A two-dimensional donor in a disc with a magnetic field and a Robin wall: local-energy bounds

In effective atomic units, H = ½(−i∇ + A)² − 2/r acts in the 2D continuum region r < 4, with ∂ψ/∂r = −½ψ at r = 4. The vector potential A_φ = 0.25r describes a uniform field B = 0.5. States go as e^(imφ). Bound E, the lowest level with m = 1, from both sides. Levels are counted within that sector.

Bounds are rounded outwards (lower ones down, upper ones up). Gaps come from the printed numbers.

Here ½(m/r + A_φ)² = 0.5/r² + 0.25 + 0.03125r².

Put r = 4x and write the radial function as r f(x). On 0 < x < 1,
  Hf = [−x f″ − 3f′ − (16 − 8x − 16x³)f]/(32x).
The boundary condition is f′(1) = −3f(1). If f > 0 inside, E lies between the extremes of the local energy e = Hf/f (Barta). For e to stay finite, f needs f′(0) = −(16/3)f(0) (the cusp).

For f = a₀ + a₁x + a₂x² that means 16a₀ + 3a₁ = 0 and 3a₀ + 4a₁ + 5a₂ = 0, so f = 3 − 16x + 11x². It has a zero between 0 and 1/2, since f(1/2) = −9/4, and gives no bound.

Degree 7 allows:
  f = 240 − 1280x + 3244x² − 5019x³ + 5026x⁴ − 3188x⁵ + 1164x⁶ − 186x⁷,
  f′ = −1280 + 6488x − 15057x² + 20104x³ − 15940x⁴ + 6984x⁵ − 1302x⁶,
  f″ = 6488 − 30114x + 60312x² − 63760x³ + 34920x⁴ − 7812x⁵,
  32x·Hf = −3552x + 13141x² − 10528x³ − 29468x⁴ + 87248x⁵ − 112714x⁶ + 92704x⁷ − 52496x⁸ + 18624x⁹ − 2976x¹⁰,
  e = (−3552 + 13141x − 10528x² − 29468x³ + 87248x⁴ − 112714x⁵ + 92704x⁶ − 52496x⁷ + 18624x⁸ − 2976x⁹)/(7680 − 40960x + 103808x² − 160608x³ + 160832x⁴ − 102016x⁵ + 37248x⁶ − 5952x⁷).
Expand both polynomials in x^j(1 − x)^(9 − j):
j | numerator | denominator | ratio
0 | −3552 | 7680 | −0.463
1 | −18827 | 28160 | −0.669
2 | −33272 | 52608 | −0.632
3 | −33584 | 64288 | −0.522
4 | −22304 | 51072 | −0.437
5 | −14656 | 26784 | −0.547
6 | −5984 | 9984 | −0.599
7 | −1220 | 2464 | −0.495
8 | −216 | 384 | −0.563
9 | −17 | 32 | −0.531
The denominators are positive, so f has no other zero and e is a weighted mean of the ratios. Rows 1 and 4, rounded outwards, prove −0.669 ≤ E ≤ −0.436. Subdivision sharpens that to −0.584 ≤ E ≤ −0.462, with e least near x = 0.30.

Degree 8 allows:
  f = 252 − 1344x + 3478x² − 5765x³ + 6674x⁴ − 5429x⁵ + 2958x⁶ − 965x⁷ + 142x⁸,
  f′ = −1344 + 6956x − 17295x² + 26696x³ − 27145x⁴ + 17748x⁵ − 6755x⁶ + 1136x⁷,
  f″ = 6956 − 34590x + 80088x² − 108580x³ + 88740x⁴ − 40530x⁵ + 7952x⁶,
  32x·Hf = −4304x + 20075x² − 36080x³ + 15607x⁴ + 53920x⁵ − 122205x⁶ + 134528x⁷ − 96856x⁸ + 48464x⁹ − 15440x¹⁰ + 2272x¹¹,
  e = (−4304 + 20075x − 36080x² + 15607x³ + 53920x⁴ − 122205x⁵ + 134528x⁶ − 96856x⁷ + 48464x⁸ − 15440x⁹ + 2272x¹⁰)/(8064 − 43008x + 111296x² − 184480x³ + 213568x⁴ − 173728x⁵ + 94656x⁶ − 30880x⁷ + 4544x⁸).
Expand both polynomials in x^j(1 − x)^(10 − j):
j | numerator | denominator | ratio
0 | −4304 | 8064 | −0.5337
1 | −22965 | 37632 | −0.6103
2 | −49085 | 87104 | −0.5635
3 | −66813 | 125280 | −0.5333
4 | −64611 | 119264 | −0.5417
5 | −46576 | 79296 | −0.5874
6 | −21442 | 37888 | −0.5659
7 | −6809 | 12608 | −0.5401
8 | −1659 | 2880 | −0.5760
9 | −229 | 416 | −0.5505
10 | −19 | 32 | −0.5938
Rows 1 and 3 prove −0.6103 ≤ E ≤ −0.5333. Subdivision sharpens that to −0.5938 ≤ E ≤ −0.5337, with e least at x = 1.

The next level in the sector is Δ ≈ 0.873 higher. Polynomials fitted to flatten e about a numerical solution's energy, checked exactly, give:
degree | lower | upper | gap/Δ | seconds
4 | no bound | no bound | – | 0.003
6 | −0.64 | −0.44 | 0.23 | 0.009
8 | −0.5680 | −0.5588 | 0.011 | 0.01
10 | −0.56359 | −0.56330 | 3.3e-4 | 0.02
13 | −0.56344841 | −0.56344741 | 1.1e-6 | 0.02
16 | −0.5634479147 | −0.5634479123 | 2.7e-9 | 0.04

At E ≈ −0.5634 the eigenfunction's series begins 1 − 5.33x + 13.9x² − 24.1x³ + 31.8x⁴ − 34.9x⁵, and f/252 begins 1 − 5.33x + 13.8x² − 22.9x³ + 26.5x⁴ − 21.5x⁵. The printed f of degree 8 has ⟨r⟩ ≈ 1.388, against 1.385 for the eigenfunction (both uncertified). Its bounds are 0.069 Δ apart, while its mean energy is only 8.6e-6 Δ above E (from unrounded values).

The sector's lowest level of H + gr² is concave in g, with slope ⟨r²⟩. Local-energy bounds put it above −0.561098 at g = 0.001, above −0.565811 at g = −0.001 and below −0.563447 at g = 0. The two chords give 2.349 ≤ ⟨r²⟩ ≤ 2.364.